Casimir bounds for spins 5/2 on a polyhedron of 4 triangles and 6 quadrilaterals

All 10 sites have spin s = 5/2. H = Σ J Sᵢ·Sⱼ over 18 bonds:
J = 1 on the path 1–2–…–10, 1–7, 1–8, 2–5, 2–7, 3–8, 4–9, 4–10, 6–10, 8–10
Bound E₀, the lowest of its 6.0×10⁷ energies, by splitting H into solvable pieces.

Bounds, including those in the coupled state's steps, are rounded outwards (lower ones down, upper ones up). Gaps, the slack and its shares come from the printed numbers.

If H is a sum of pieces, E₀ is at least the sum of their lowest eigenvalues. S(A) sums the spins on the sites A, so S(A)² = Σ s(s+1) + 2Σ Sᵢ·Sⱼ. Two such spins of sizes a and b, coupled to c (written a ⊗ b → c), have S(A)·S(B) = [c(c+1) − a(a+1) − b(b+1)]/2. Images are under (1 9)(2 4)(7 10).

Minimizing each bond, E₀ ≥ −18×(5/2)×(5/2 + 1) = −157.5. That would need S₈·S(1,3,7,9,10) = −5×8.75 = −43.75, below its minimum −33.75.

A star is a site with some of its neighbours. A linear program shares the couplings among stars:
  0.5 S₈·S(1,3,7,9,10) ≥ −0.5×(5/2)×(25/2 + 1) = −16.875
  0.5 S₂·S(1,3,5,7) ≥ −0.5×(5/2)×(10 + 1) = −13.75; likewise S₄·S(3,5,9,10)
  0.5 S₇·S(1,2,6,8) ≥ −0.5×(5/2)×(10 + 1) = −13.75; likewise S₁₀·S(4,6,8,9)
  0.5 S₁·S(2,7,8) ≥ −0.5×(5/2)×(15/2 + 1) = −10.625; likewise S₉·S(4,8,10)
  0.5 S₃·S(2,4,8) ≥ −0.5×(5/2)×(15/2 + 1) = −10.625
  0.5 S₅·S(2,4,6) ≥ −0.5×(5/2)×(15/2 + 1) = −10.625
  0.5 S₆·S(5,7,10) ≥ −0.5×(5/2)×(15/2 + 1) = −10.625
Pairs in several pieces get their full J: 2×0.5 = 1 on 1–2, 1–7, 1–8, 2–3, 2–5, 2–7, 3–8, 5–6, 6–7, 7–8 (and pairs equivalent by symmetry). So E₀ ≥ −16.875 − 2×13.75 − 2×13.75 − 2×10.625 − 10.625 − 10.625 − 10.625 = −125. No weights do better: ⟨Sᵢ·Sⱼ⟩ = −7.5 on 1–2, 1–7, 2–7, 4–9, 4–10, 9–10; −6.25 on 1–8, 2–3, 2–5, 3–4, 4–5, 6–7, 6–10, 7–8, 8–9, 8–10; −8.75 on 3–8, 5–6 obeys all such inequalities at this energy. But it makes S(1,2,7)² = 26.25 + 2×(−3×7.5) = −18.75, below its minimum 0.75.

Adding triangles:
  0.5 S₈·S(1,3,7,9,10) ≥ −0.5×(5/2)×(25/2 + 1) = −16.875
  0.5 S₂·S(1,3,5,7) ≥ −0.5×(5/2)×(10 + 1) = −13.75; likewise S₄·S(3,5,9,10)
  0.5 S₃·S(2,4,8) ≥ −0.5×(5/2)×(15/2 + 1) = −10.625
  S₆·S(5,7,10) ≥ −(5/2)×(15/2 + 1) = −21.25
  0.25 S(1,2,7)² ≥ 0.25×(1/2)×(3/2) = 0.1875; likewise S(4,9,10)²
  0.25 S(1,7,8)² ≥ 0.25×(1/2)×(3/2) = 0.1875; likewise S(8,9,10)²
  0.5 S₅·S(2,4) ≥ −0.5×(5/2)×(5 + 1) = −7.5
Pairs in several pieces get their full J: 2×0.5 = 1 on 1–2, 1–7, 1–8, 2–3, 2–5, 2–7, 3–8, 7–8 (and pairs equivalent by symmetry). Subtract the squares' s(s+1) terms, 3×8.75 = 26.25. So E₀ ≥ −16.875 − 2×13.75 − 10.625 − 21.25 + 2×0.1875 + 2×0.1875 − 7.5 − 26.25 = −109.25. Bicliques such as S(2,8)·S(1,3,7) gain nothing.

S(A)², S(B)² and S(A)·S(B) commute, so mixed pieces are solvable too, bonded or not:
  −0.106 S(1,7)·S(3,5,9,10) + 0.106 S(1,7)² + 0.019 S(3,5,9,10)² is least at 5 ⊗ 10 → 15: −0.106×50 + 0.106×30 + 0.019×110 = −0.03 [2 images]
  S₈·S(1,3,7,9,10) + 0.106 S(1,3,7,9,10)² is least at 5/2 ⊗ 23/2 → 9: (−31.25) + 0.106×143.75 = −16.0125
  S₂·S(1,3,5,7) + 0.125 S(1,3,5,7)² is least at 5/2 ⊗ 10 → 15/2: (−27.5) + 0.125×110 = −13.75 [2 images]
  S₆·S(5,7,10) ≥ −(5/2)×(15/2 + 1) = −21.25
  −0.394 S₃·S(1,7) + 0.098 S(1,7)² is least at 5/2 ⊗ 5 → 15/2: −0.394×12.5 + 0.098×30 = −1.985 [2 images]
  −0.182 S₅·S(1,7) + 0.046 S(1,7)² is least at 5/2 ⊗ 4 → 13/2: −0.182×10 + 0.046×20 = −0.9 [2 images]
  −0.576 S₃·S₅ ≥ −0.576×(5/2)×(5/2) = −3.6
Pairs in several pieces get their full J: 0.25 + 0.212 + 0.038 − 0.106 − 0.394 = 0 on 1–3, 3–7; 0.25 + 0.038 − 0.106 − 0.182 = 0 on 1–5, 5–7; 0.25 + 2×0.212 + 0.196 + 0.092 + 0.038 = 1 on 1–7; 0.212 − 2×0.106 = 0 on 1–9, 1–10, 7–10; 2×0.25 + 2×0.038 − 0.576 = 0 on 3–5 (and pairs equivalent by symmetry). Subtract the squares' s(s+1) terms, 2.682×8.75 = 23.4675. So E₀ ≥ −2×0.03 − 16.0125 − 2×13.75 − 21.25 − 2×1.985 − 2×0.9 − 3.6 − 23.4675 = −97.66.

Any state's mean energy bounds E₀ from above. A collinear state with 2, 4, 6, 8 down frustrates 1–7, 9–10 and gives −16×6.25 + 2×6.25 = −87.5. In a coupled state Sᵢ acts as gᵢS(A) (projection theorem), with g = 1 at first. Joining A to B adds the energy K times the product S(A)·S(B), where K = Σ J gᵢgⱼ over the bonds between them:
  Align S(1,3) to 5: g = 1/2.
  Align S(4,8) to 5: g = 1/2.
  Align S(5,7,10) to 15/2: g = 1/3.
  S(5,7,10) with S₆, 15/2 ⊗ 5/2 → 5: product (30 − 63.75 − 8.75)/2 = −21.25, K = 3×1×(1/3) = 1, energy −21.25; g scales by (63.75 − 21.25)/30 = 17/12 and −5/12.
  S(1,3) with S(5,6,7,10), 5 ⊗ 5 → 10: product (110 − 30 − 30)/2 = 25, K = 1×(17/36)×(1/2) = 17/72, energy 425/72; g scales by 1/2 and 1/2.
  S(1,3,5,6,7,10) with S₂, 10 ⊗ 5/2 → 15/2: product (63.75 − 110 − 8.75)/2 = −27.5, K = 2×1×(1/4) + 2×1×(17/72) = 35/36, energy −1925/72; g scales by (110 − 27.5)/63.75 = 22/17 and −5/17.
  S(1,2,3,5,6,7,10) with S₉, 15/2 ⊗ 5/2 → 10: product (110 − 63.75 − 8.75)/2 = 18.75, K = 1×(11/36) = 11/36, energy 275/48; g scales by (63.75 + 18.75)/110 = 3/4 and 1/4.
  S(1,2,3,5,6,7,9,10) with S(4,8), 10 ⊗ 5 → 5: product (30 − 110 − 30)/2 = −55, K = 3×1×(33/136)×(1/2) + 4×1×(11/48)×(1/2) + 2×1×(1/4)×(1/2) = 875/816, energy < −58.976.
So E₀ ≤ −21.25 + 425/72 − 1925/72 + 275/48 − 58.976 < −95.330, with S = 5.

method | certified E₀ | relative gap to −96.558
18 bonds | ≥ −157.500 | 63%
+ 90 stars | ≥ −125.000 | 29%
+ 4 triangles | ≥ −109.250 | 13%
+ 12 bicliques | ≥ −109.250 | 13%
11 pieces as above | ≥ −97.660 | 1.1%
best mixed pieces found (2 s) | ≥ −97.645 | 1.1%
SDP, ⟨O†O⟩ ≥ 0 for O linear in the spins (27 moments, <0.1 s) | ≥ −122.501 | 27%
SDP, O quadratic (576 moments, 0.4 s) | ≥ −96.673 | 0.12%
collinear | ≤ −87.500 | 9.4%
coupled | ≤ −95.330 | 1.3%
matrix-product state (80 multiplets kept, S = 5, 2 s) | ≤ −96.558 | 0

Uncertified ⟨Sᵢ·Sⱼ⟩, averaged over images, in the matrix-product state (coupled state in brackets): −6.79 (−6.88) on 1–2, 5.88 (5.82) on 1–7, −6.65 (−6.77) on 1–8, −6.79 (−6.77) on 2–3, −6.74 (−6.40) on 2–5, −6.73 (−6.40) on 2–7, −6.69 (−6.67) on 3–8, −6.81 (−7.08) on 5–6, −7.12 (−7.08) on 6–7, −6.58 (−6.30) on 7–8. The last split's slack, −96.558 + 97.66 = 1.102, divides among its pieces by how far their means in that state (from unrounded correlations) exceed their minima:
piece | mean | minimum | share with images
S₂·S(1,3,5,7) + 0.125 S(1,3,5,7)² | −13.63 | −13.75 | 22%
S₆·S(5,7,10) | −21.053 | −21.25 | 18%
−0.106 S(1,7)·S(3,5,9,10) + 0.106 S(1,7)² + 0.019 S(3,5,9,10)² | 0.063 | −0.03 | 17%
S₈·S(1,3,7,9,10) + 0.106 S(1,3,7,9,10)² | −15.846 | −16.0125 | 15%
−0.394 S₃·S(1,7) + 0.098 S(1,7)² | −1.922 | −1.985 | 11%
−0.182 S₅·S(1,7) + 0.046 S(1,7)² | −0.845 | −0.9 | 10%
−0.576 S₃·S₅ | −3.523 | −3.6 | 7%